Building the Kantorovich potential of four electrons on 11 sites of a face-centred cubic lattice

A finite lattice model has four electrons, at most one per site. With coordinates in units of 1/√2, the sites are A (0,0,0), B (2,0,0), C (1,1,0), D (0,2,0), E (2,2,0), F (1,3,0), G (1,0,1), H (0,1,1), J (2,1,1), K (1,2,1), L (1,1,2). The softened Coulomb pair energy 200/√(r² + 1) is rounded to w = 141, 115, 100, 89, 82 at squared distances r² = 1, 2, 3, 4, 5. The mean occupations are ρ = A 0.2, B 0.2, C 0.75, D 0.3, E 0.3, F 0.15, G 0.35, H 0.45, J 0.45, K 0.55, L 0.3. A plan is a mixture of configurations (lists of occupied sites) with these means, and V is the least mean repulsion of any plan. No quantum state with these occupations has less.

The pair energies are
    B   C   D   E   F   G   H   J   K   L
A 115 141 115  89  82 141 141 100 100 100
B     141  89 115  82 141 100 141 100 100
C         141 141 115 141 141 141 141 115
D             115 141 100 141 100 141 100
E                 141 100 100 141 141 100
F                      82 100 100 141  89
G                         141 141 115 141
H                             115 141 141
J                                 141 141
K                                     141

Given any potential u on the sites, call a configuration's repulsion minus its sum of u its net energy. If c is the lowest of the 330 net energies, averaging gives V ≥ c + Σ u_i ρ_i. Start from the Hartree potential Σ_{j≠i} w_ij ρ_j, rounded: u = A 445, B 445, C 447, D 453, E 453, F 427, G 467, H 462, J 462, K 461, L 453. The lowest is ABFL, with c = 568 − 445 − 445 − 427 − 453 = −1202, so V ≥ −1202 + 1817.8 = 615.8.

If every lowest configuration has at most k electrons in a set S, but ρ(S) > k, raising u on S by δ gains δ(ρ(S) − k), until a fuller configuration ties. Each step scans many sets for an S with a large gain. It lists the configurations that are lowest, then one that ties with them soonest and its present net energy. A site written twice counts double, and is raised by 2δ.
1. S = CK has ρ = 1.3 but gets none from ABFL. ABFK has 1 there, at 620 − 445 − 445 − 427 − 461 = −1158, so δ = 44. Now u = (445, 445, 491, 453, 453, 427, 467, 462, 462, 505, 453), c = −1202, V ≥ 673.
2. S = CHJ has ρ = 1.65 but gets none from ABFK, ABFL. AFHJ has 2 there, at 638 − 445 − 427 − 462 − 462 = −1158, so δ = 44/2 = 22. Now u = (445, 445, 513, 453, 453, 427, 467, 484, 484, 505, 453), c = −1202, V ≥ 709.3.
3. S = CDEGK has ρ = 2.25 but gets at most 1 from ABFK, ABFL, AFHJ, BFHJ. AEGK has 3 there, at 686 − 445 − 453 − 467 − 505 = −1184, so δ = 18/2 = 9. Now u = (445, 445, 522, 462, 462, 427, 476, 484, 484, 514, 453), c = −1211, V ≥ 720.55.
4. S = CDEGHJL has ρ = 2.9 but gets at most 2 from ABFK, AEGK, BDGK. CFHJ has 3 there, at 712 − 522 − 427 − 484 − 484 = −1205, so δ = 6. Now u = (445, 445, 528, 468, 468, 427, 482, 490, 490, 514, 459), c = −1223, V ≥ 725.95.
5. S = CKL has ρ = 1.6 but gets 1 from AEGK, BDGK, CFHJ. ACFL has 2 there, at 642 − 445 − 528 − 427 − 459 = −1217, so δ = 6. Now u = (445, 445, 534, 468, 468, 427, 482, 490, 490, 520, 465), c = −1229, V ≥ 729.55.
6. S = CDEHKL has ρ = 2.65 but gets 2 from ACFL, AEGK, BCFL, BDGK, CFHJ. ADEL has 3 there, at 619 − 445 − 468 − 468 − 465 = −1227, so δ = 2. Now u = (445, 445, 536, 470, 470, 427, 482, 492, 490, 522, 467), c = −1233, V ≥ 730.85.
7. S = GHJKL has ρ = 2.1 but gets at most 2 from ACFL, ADEL, AEGK, AEKL, BCFL, BDEL, BDGK, BDKL, CFHJ, DEGL. EGHK has 3 there, at 738 − 470 − 482 − 492 − 522 = −1228, so δ = 5. Now u = (445, 445, 536, 470, 470, 427, 487, 497, 495, 527, 472), c = −1243, V ≥ 731.35.
8. S = ABCDEJ has ρ = 2.2 but gets at most 2 from AEGK, AEKL, BDGK, BDKL, CFHJ, DEGL, EGHK. ADJK has 3 there, at 697 − 445 − 470 − 495 − 527 = −1240, so δ = 3. Now u = (448, 448, 539, 473, 473, 427, 487, 497, 498, 527, 472), c = −1249, V ≥ 731.95.
9. S = CGHKL has ρ = 2.4 but gets at most 2 from ADJK, AEGK, AEKL, BDGK, BDKL, CFHJ, DEGL. ACKL has 3 there, at 738 − 448 − 539 − 527 − 472 = −1248, so δ = 1. Now u = (448, 448, 540, 473, 473, 427, 488, 498, 498, 528, 473), c = −1251, V ≥ 732.35.
10. S = CDEHJKL has ρ = 3.1 but gets at most 3 from ACKL, AEGK, AEKL, BCKL, BDGK, BDKL, CFHJ, DEGL. CDEL has 4 there, at 712 − 540 − 473 − 473 − 473 = −1247, so δ = 4. Now u = (448, 448, 544, 477, 477, 427, 488, 502, 502, 532, 477), c = −1263, V ≥ 732.75.
11. S = ABCDEGHJK has ρ = 3.55 but gets 3 from ACKL, AEKL, BCKL, BDKL, CDEL, CFHJ, DEGL. ACJK has 4 there, at 764 − 448 − 544 − 502 − 532 = −1262, so δ = 1. Now u = (449, 449, 545, 478, 478, 427, 489, 503, 503, 533, 477), c = −1266, V ≥ 733.3.
12. S = GHJKL has ρ = 2.1 but gets at most 2 from ACJK, ACKL, ADJK, AEKL, BCHK, BCKL, BDKL, BEHK, CDEL, CDGK, CEGK, CFHJ, DEGK, DEGL. DGJK has 3 there, at 738 − 478 − 489 − 503 − 533 = −1265, so δ = 1. Now u = (449, 449, 545, 478, 478, 427, 490, 504, 504, 534, 478), c = −1268, V ≥ 733.4.
13. S = CDEHJKL has ρ = 3.1 but gets 3 from 15 configurations. CDEL has 4 there, at 712 − 545 − 478 − 478 − 478 = −1267, so δ = 1. Now u = (449, 449, 546, 479, 479, 427, 490, 505, 505, 535, 479), c = −1271, V ≥ 733.5.
14. S = ABCGGHJL has ρ = 3.05 but gets at most 3 from 19 configurations. CFGL has 4 there, at 683 − 546 − 427 − 490 − 479 = −1259, so δ = 12. Now u = (461, 461, 558, 479, 479, 427, 514, 517, 517, 535, 491), c = −1307, V ≥ 734.1.

No set is short now, yet the lowest configurations still can't be mixed into ρ. Maximizing over all potentials at once, a linear program, gives u = (461, 461, 558, 477.5, 477.5, 424, 515.5, 517, 517, 532, 489.5), c = −1304 and V ≥ 734.175. Its lowest configurations do yield a plan, which attains that bound:
probability | configuration | repulsion | sum of u
0.2 | ACJK | 141 + 100 + 100 + 141 + 141 + 141 = 764 | 2068
0.2 | BCHK | 141 + 100 + 100 + 141 + 141 + 141 = 764 | 2068
0.15 | DEGL | 115 + 100 + 100 + 100 + 100 + 141 = 656 | 1960
0.125 | CEHL | 141 + 141 + 115 + 100 + 100 + 141 = 738 | 2042
0.125 | CFHJ | 115 + 141 + 141 + 100 + 100 + 115 = 712 | 2016
0.1 | DGJK | 100 + 100 + 141 + 141 + 115 + 141 = 738 | 2042
0.025 | CDGJ | 141 + 141 + 141 + 100 + 100 + 141 = 764 | 2068
0.025 | CDGK | 141 + 141 + 141 + 100 + 141 + 115 = 779 | 2083
0.025 | CEGK | 141 + 141 + 141 + 100 + 141 + 115 = 779 | 2083
0.025 | CFGL | 115 + 141 + 115 + 82 + 89 + 141 = 683 | 1987
Hence V = 0.2·764 + 0.2·764 + 0.15·656 + 0.125·738 + 0.125·712 + 0.1·738 + 0.025·764 + 0.025·779 + 0.025·779 + 0.025·683 = 734.175, which is 174.72 below the mean field, Σ_{i<j} w_ij ρ_i ρ_j = 908.89. Relative to that 174.72, the gap was 68% initially, 7.8% after step 3, 1.6% after step 7, 0.50% after step 11 and 0.043% after step 14.